A waveguide of width 4 with two bulges

x | 0 | 1 | 7 | 11 | 15 | 21 | 22 | 25 | 27
ceiling | 4 | 5 | 4 | 4 | 5 | 6 | 6 | 5 | 4
floor | 0 | −1 | 0 | 0 | −1 | −2 | −2 | −1 | 0

Two hard walls run straight between these heights, and level beyond them. Bound the eigenvalues λₙ of −∇² below the continuum.

Bounds are rounded outwards (lower ones down, upper ones up), and all levels with the potential V are rounded down. Gaps and percentages come from the printed numbers.

The continuum's edge is π²/16 = 0.6168503. A cross-section of width w costs at least V = π²/w², so the lowest level of −f″ + Vf is a lower bound. Trial states f(x) times the local transverse ground state instead see W = V + (π²(a² + ab + b²)/3 + (a − b)²/4)/w², where a and b are the floor's and ceiling's slopes. So every level of −f″ + Wf is an upper bound (Born–Huang).

x | w | a, b | Ww²
0 to 1 | 4 to 6 | −1, 1 | 4π²/3 + 1 = 14.16
1 to 7 | 6 to 4 | 1/6, −1/6 | 109π²/108 + 1/36 = 9.989
7 to 11 | 4 | 0, 0 | π² = 9.870
11 to 15 | 4 to 6 | −1/4, 1/4 | 49π²/48 + 1/16 = 10.14
15 to 21 | 6 to 8 | −1/6, 1/6 | 109π²/108 + 1/36 = 9.989
21 to 22 | 8 | 0, 0 | π² = 9.870
22 to 25 | 8 to 6 | 1/3, −1/3 | 28π²/27 + 1/9 = 10.35
25 to 27 | 6 to 4 | 1/2, −1/2 | 13π²/12 + 1/4 = 10.94

At the energy edge − κ², the solution that decays on the left starts with f′/f = κ. By Sturm, a level lies lower exactly if f has a node or ends with f′/f < −κ. In unit steps, integrate with each step's least V at κ = 0.63, and with its largest W at κ = 0.6. The integration carries unrounded values.

to x | w there | least V | f′/f | largest W | f′/f
1 | 6 | 0.274 | 0.422 | 0.885 | 0.749
2 | 17/3 | 0.274 | 0.336 | 0.311 | 0.462
3 | 16/3 | 0.307 | 0.317 | 0.351 | 0.382
4 | 5 | 0.347 | 0.337 | 0.400 | 0.380
5 | 14/3 | 0.395 | 0.381 | 0.459 | 0.420
6 | 13/3 | 0.453 | 0.441 | 0.532 | 0.485
7 | 4 | 0.526 | 0.513 | 0.624 | 0.567
8 | 4 | 0.617 | 0.595 | 0.617 | 0.590
9 | 4 | 0.617 | 0.620 | 0.617 | 0.597
10 | 4 | 0.617 | 0.627 | 0.617 | 0.599
11 | 4 | 0.617 | 0.629 | 0.617 | 0.600
12 | 9/2 | 0.487 | 0.554 | 0.634 | 0.610
13 | 5 | 0.395 | 0.472 | 0.501 | 0.534
14 | 11/2 | 0.326 | 0.395 | 0.406 | 0.448
15 | 6 | 0.274 | 0.323 | 0.335 | 0.365
16 | 19/3 | 0.246 | 0.264 | 0.277 | 0.283
17 | 20/3 | 0.222 | 0.211 | 0.249 | 0.214
18 | 7 | 0.201 | 0.158 | 0.225 | 0.149
19 | 22/3 | 0.184 | 0.105 | 0.204 | 0.083
20 | 23/3 | 0.168 | 0.047 | 0.186 | 0.009
21 | 8 | 0.154 | −0.019 | 0.170 | −0.080
22 | 8 | 0.154 | −0.088 | 0.154 | −0.203
23 | 22/3 | 0.154 | −0.171 | 0.192 | −0.338
24 | 20/3 | 0.184 | −0.252 | 0.233 | −0.550
25 | 6 | 0.222 | −0.333 | 0.287 | −1.143
26 | 5 | 0.274 | −0.416 | 0.438 | node
27 | 4 | 0.395 | −0.414 | 0.684 | –

The first ends above −0.63 with no node, so no level is below 0.2199. The second has a node, so λ₁ ≤ 0.2569. These and finer steps give these levels, where with V only the first is a bound:

step | levels with V | with W
1 | 0.2212, 0.3552, 0.4265, 0.5027 | 0.2498, 0.4093, 0.5238, 0.5774
1/4 | 0.2291, 0.3703, 0.4487, 0.5233 | 0.2397, 0.3903, 0.4884, 0.5510
1/32 | 0.2316, 0.3751, 0.4563, 0.5298 | 0.2370, 0.3852, 0.4793, 0.5439

Cutting off a lead 1.5 widths down with a Robin wall of coefficient κ leaves a tail that costs at least its threshold minus κ². So λₙ is at least the smaller of that and the cut region's n-th level, which finite elements bound by Lehmann–Goerisch. The same functions, with tails that decay at the rate κ, give upper bounds. Binding is the edge minus the upper bound.

n | κ | lower | upper | binding/edge | gap/binding
1 | 0.617 | 0.236013 | 0.236014 | 61.7% | 0.00026%
2 | 0.483 | 0.383495 | 0.383497 | 37.8% | 0.00086%
3 | 0.3823 | 0.470651 | 0.470662 | 23.7% | 0.0075%
4 | 0.2762 | 0.540504 | 0.540506 | 12.4% | 0.0026%

Neumann cuts at x = 0 and 27 leave level 5 at or above 0.6564, so exactly four levels lie below the edge. Of the binding energies of the first four, in steps of 1/32, V gives 101%, 104%, 110% and 114%, and W gives 100%, 99%, 94% and 96%.